Error bounds on the electron repulsion of H₂NB

H₂NB is planar (yz), with N–B in that order along the twofold axis z. It has N–H = 1.02 Å, N–B = 1.38 Å and ∠HNB = 123°. Ĥ is the Coulomb Hamiltonian of 8 electrons (6 more are frozen) in 9 orbitals: 4a₁² 1b₂² 1b₁² 5a₁² of Hartree–Fock (RHF) in cc-pVDZ, and the 5 virtual combinations closest to the STO-3G space. Its rounded integrals define a finite-basis problem, not the continuum one. Energies are in mEh, with totals counted from E(RHF) = −80.249 Eh. The Fock levels are 4a₁ −715 (60% on N), 1b₂ −698 (58% on N), 1b₁ −466 (85% on N), 5a₁ −332 (94% on B), 2b₂ 212 (91% on B), 2b₁ 283 (85% on B), 6a₁ 510 (55% on H), 3b₂ 636 (52% on H) and 7a₁ 815 (60% on B). Percentages are uncertified weights of orbitals on sets of like atoms and, below, of vectors in excitations i → a of the RHF determinant (only the largest are listed).

ψ is the lowest of 1408 ¹A₁ states (in C₂v), and A is the electron repulsion, Σ1/r_ij over pairs of the 8 active electrons (in Eh). Operators are projected on these states. Enclose ⟨A⟩ in ψ from the means E, a and standard deviations σ, Δ of Ĥ, A in trial states φ: configuration interaction with at most a given number of unpaired electrons, the seniority. A sharp floor under the second level may be used. Bounds are rounded outwards. Widths are taken from the printed bounds; other table entries, intermediate steps and diagnostics use unrounded values.

As an exception, ratios quoted in the text come from the printed numbers. Bounds on sin θ are rounded up, and the worst-case cos θ down.

On the ¹A₁ states, verified factorizations give A₋ = 8.91 ≤ A ≤ A₊ = 17.39. The determinant's Δ² = 1.29² is 46% 1b₂ → 3b₂, 14% 4a₁ → 7a₁ and 13% 1b₁ → 2b₁, and its σ² = 342² is 13% 1b₂² → 3b₂², 13% 4a₁ 1b₁ → 2b₁ 7a₁ and 8.7% 4a₁² → 7a₁². The second ¹A₁ level (74% 1b₁ → 2b₁), rounded down, is β = 340. A verified Cholesky factorization of Ĥ − β plus a rank-one term proves that only ψ lies below it (this step needs the whole matrix, and is not timed below).

Write ψ = φ cos θ + χ sin θ, with χ ⊥ φ. Any admixture of levels above β adds to the spread of φ's energy, so (Temple, Eckart) tan θ ≤ σ/(β − E), which for seniority 0 is 242.6/(340 + 39.0): at worst, sin θ = 0.5392 and cos θ = 0.8421. If B ⪰ 0 has mean b in φ, Cauchy–Schwarz gives ⟨B⟩ ≥ ⟨ψ|B|φ⟩²/b ≥ (b cos θ − Δ sin θ)²/b for a positive bracket (Weinhold). Here a = 11.491 and Δ = 1.224. For B = A − 8.91 the bracket is 2.581×0.8421 − 1.224×0.5392 = 1.513, so ⟨A⟩ ≥ 8.91 + 1.513²/2.581 ≈ 9.79. For B = 17.39 − A the bracket is 5.899×0.8421 − 1.224×0.5392 = 4.308, so ⟨A⟩ ≤ 17.39 − 4.308²/5.899 ≈ 14.25.

The same steps for each trial state, with the milliseconds taken to find it, give:
φ | dimension | ms | E | σ | a | Δ | sin θ ≤ | lower | upper
RHF | 1 | <0.1 | 0.0 | 342 | 11.546 | 1.29 | 0.710 | 9.24 | 15.63
seniority 0 | 126 | 0.5 | −39.0 | 243 | 11.491 | 1.22 | 0.540 | 9.79 | 14.25
seniority 2 | 476 | 7 | −47.8 | 220 | 11.468 | 1.21 | 0.494 | 9.94 | 13.90
seniority 4 | 1036 | 75 | −74.2 | 32.9 | 11.398 | 1.12 | 0.0793 | 11.20 | 11.62
seniority 6 | 1366 | 180 | −74.6 | 11.3 | 11.396 | 1.12 | 0.0272 | 11.33 | 11.47

The RHF value, 11.546, is first excluded by seniority 6, and that proves that correlation in this space lowers ⟨A⟩ by 0.07 to 0.22 Eh. The width at seniority 6 is 93% of 0.150, the distance from RHF's 11.546 to the uncertified true 11.396.

Diagonalization (uncertified) gives E₀ = −74.66 and ⟨A⟩ = 11.3961, and locates the slack. For some of the trial states, the table compares the bound on sin θ that an exact E₀ would allow with the true value, and then shows what the error χ is made of and how much it changes ⟨A⟩:
φ | E − E₀ | Eckart's √((E − E₀)/(β − E₀)) | true sin θ | χ | unsigned cosine of χ and (A − a)φ | linear term, sin 2θ ⟨χ, Aφ⟩ | ⟨A⟩ − a
seniority 0 | 36 | 0.30 | 0.16 | 83% doubles | 0.26 | −0.10 | −0.095
seniority 2 | 27 | 0.26 | 0.13 | 87% doubles | 0.23 | −0.074 | −0.072
seniority 4 | 0.41 | 0.032 | 0.013 | 61% triples | 0.047 | −0.0014 | −0.0014
seniority 6 | 0.043 | 0.011 | 0.0039 | 96% quadruples | 0.028 | −0.00024 | −0.00023

At seniority 2, the bound on sin θ is 3.8 times the truth: it allows for an error only 415 above E₀, while the root-mean-square excitation is 1690. For seniority 2, (A − a)φ is 89% singles and χ mainly doubles, and taking the two as parallel overstates the linear term 4.3-fold.

With seniority 6's sin θ ≤ 0.0272, other observables are bounded too:
observable | range | RHF | a | Δ | lower | upper
electric field gradient at N, Σq(3x² − r²)/r⁵ over all other charges q, about that nucleus (in a.u.) | [−4.9, 7.6] | −0.71 | −0.56 | 2.21 | −0.69 | −0.43
dipole moment μ_z, Σqz over all charges q, about the centre of nuclear charge (in D) | [−40.6, 26.4] | −3.91 | −3.93 | 5.34 | −4.25 | −3.62

Varying N–B, with new orbitals, seniority 6 gives:
N–B | β − E | σ | sin θ ≤ | range | a | Δ | lower | upper
1.20 Å | 447 | 11.8 | 0.0265 | [9.12, 17.92] | 11.77 | 1.17 | 11.70 | 11.84
1.38 Å | 415 | 11.3 | 0.0272 | [8.91, 17.39] | 11.40 | 1.12 | 11.33 | 11.47
1.60 Å | 317 | 12.7 | 0.0402 | [8.68, 16.91] | 11.01 | 1.07 | 10.92 | 11.11
1.90 Å | 212 | 15.7 | 0.0739 | [8.42, 16.46] | 10.57 | 1.02 | 10.40 | 10.75
2.20 Å | 137 | 12.8 | 0.0927 | [8.18, 16.15] | 10.18 | 0.982 | 9.98 | 10.42

So ⟨A⟩ falls at each step up to 1.90 Å.